A hexagon in the magnetic field B = 0.8

The vertices are (0, 0), (5, 1), (7, 2), (3, 6), (1, 5) and (0, 3). Bound the lowest eigenvalue λ₁ of the continuum (−i∇ − A)², with curl A = B and hard walls.

Bounds, including that on |A|, are rounded outwards (lower ones down, upper ones up). Percentages come from the printed bounds.

The flux is 0.8×25.5/2π = 3.25 quanta. Take A = B(0.1x − 0.6y + 1.5, 0.4x − 0.1y − 1.1).

corner | A/B | squared
(0, 0) | (1.5, −1.1) | 3.46
(5, 1) | (1.4, 0.8) | 2.6
(7, 2) | (1, 1.5) | 3.25
(3, 6) | (−1.8, −0.5) | 3.49
(1, 5) | (−1.4, −1.2) | 3.4
(0, 3) | (−0.3, −1.4) | 2.05

So |A| ≤ 1.87B, and by the triangle inequality no √λₙ moves faster than 1.87 per unit of B. If the bound so carried for level n exceeds Ritz value n − 1, Lehmann–Goerisch restores tight lower bounds below n. Each step thus spends at least one level. At B = 0, where Lehmann–Goerisch starts the chain from Liu's bound on a higher level, 0.80432 ≤ λ₁ ≤ 0.80434. Each row carries one bound to the next field, checks it against the Ritz value below it, and encloses λ₁ there.

at the old B | new B | carried bound | Ritz | λ₁
λ₂₂ ≥ 13.71 | 0.04 | (√13.71 − 0.0748)² ≥ 13.16 | λ₂₁ ≤ 13.02 | 0.8049 to 0.8050
λ₂₁ ≥ 12.90 | 0.095 | (√12.90 − 0.10285)² ≥ 12.17 | λ₂₀ ≤ 12.02 | 0.8078 to 0.8079
λ₂₀ ≥ 11.91 | 0.12 | (√11.91 − 0.04675)² ≥ 11.58 | λ₁₉ ≤ 11.49 | 0.8099 to 0.8100
λ₁₉ ≥ 11.38 | 0.135 | (√11.38 − 0.02805)² ≥ 11.19 | λ₁₈ ≤ 11.07 | 0.8114 to 0.8115
λ₁₈ ≥ 11.00 | 0.145 | (√11.00 − 0.0187)² ≥ 10.87 | λ₁₇ ≤ 10.81 | 0.8125 to 0.8126
λ₁₇ ≥ 10.71 | 0.195 | (√10.71 − 0.0935)² ≥ 10.10 | λ₁₆ ≤ 10.02 | 0.8191 to 0.8192
λ₁₅ ≥ 9.883 | 0.275 | (√9.883 − 0.1496)² ≥ 8.964 | λ₁₄ ≤ 8.899 | 0.8337 to 0.8338
λ₁₄ ≥ 8.852 | 0.335 | (√8.852 − 0.1122)² ≥ 8.196 | λ₁₃ ≤ 8.120 | 0.8479 to 0.8480
λ₁₃ ≥ 8.083 | 0.375 | (√8.083 − 0.0748)² ≥ 7.663 | λ₁₂ ≤ 7.611 | 0.8588 to 0.8589
λ₁₂ ≥ 7.578 | 0.41 | (√7.578 − 0.06545)² ≥ 7.221 | λ₁₁ ≤ 7.141 | 0.8693 to 0.8694
λ₁₀ ≥ 7.031 | 0.515 | (√7.031 − 0.19635)² ≥ 6.028 | λ₉ ≤ 5.998 | 0.9061 to 0.9063
λ₉ ≥ 5.969 | 0.585 | (√5.969 − 0.1309)² ≥ 5.346 | λ₈ ≤ 5.290 | 0.9350 to 0.9351
λ₈ ≥ 5.277 | 0.64 | (√5.277 − 0.10285)² ≥ 4.815 | λ₇ ≤ 4.767 | 0.9600 to 0.9601
λ₇ ≥ 4.757 | 0.67 | (√4.757 − 0.0561)² ≥ 4.515 | λ₆ ≤ 4.492 | 0.9744 to 0.9745
λ₆ ≥ 4.475 | 0.8 | (√4.475 − 0.2431)² ≥ 3.505 | λ₅ ≤ 3.350 | 1.04363 to 1.04365

After 15 steps with 586 quintic functions (3.2 s), 1.04363 ≤ λ₁ ≤ 1.04365, a width of 0.0084% of the magnetic shift, which is about 1.04365 − 0.80432 = 0.23933. Also 1.577 ≤ λ₂ ≤ 1.578 and 2.306 ≤ λ₃ ≤ 2.307. The Landau bound λ₁ ≥ B reaches 77% of λ₁, and the diamagnetic bound, which is the field-free 0.80432, reaches 77%. Uncertified, the field-free state has the position covariance C ≈ [0.934, 0.020; 0.020, 0.736], so its shift B² det C/tr C ≈ 0.263 in the best linear gauge is 1.10 times the true one.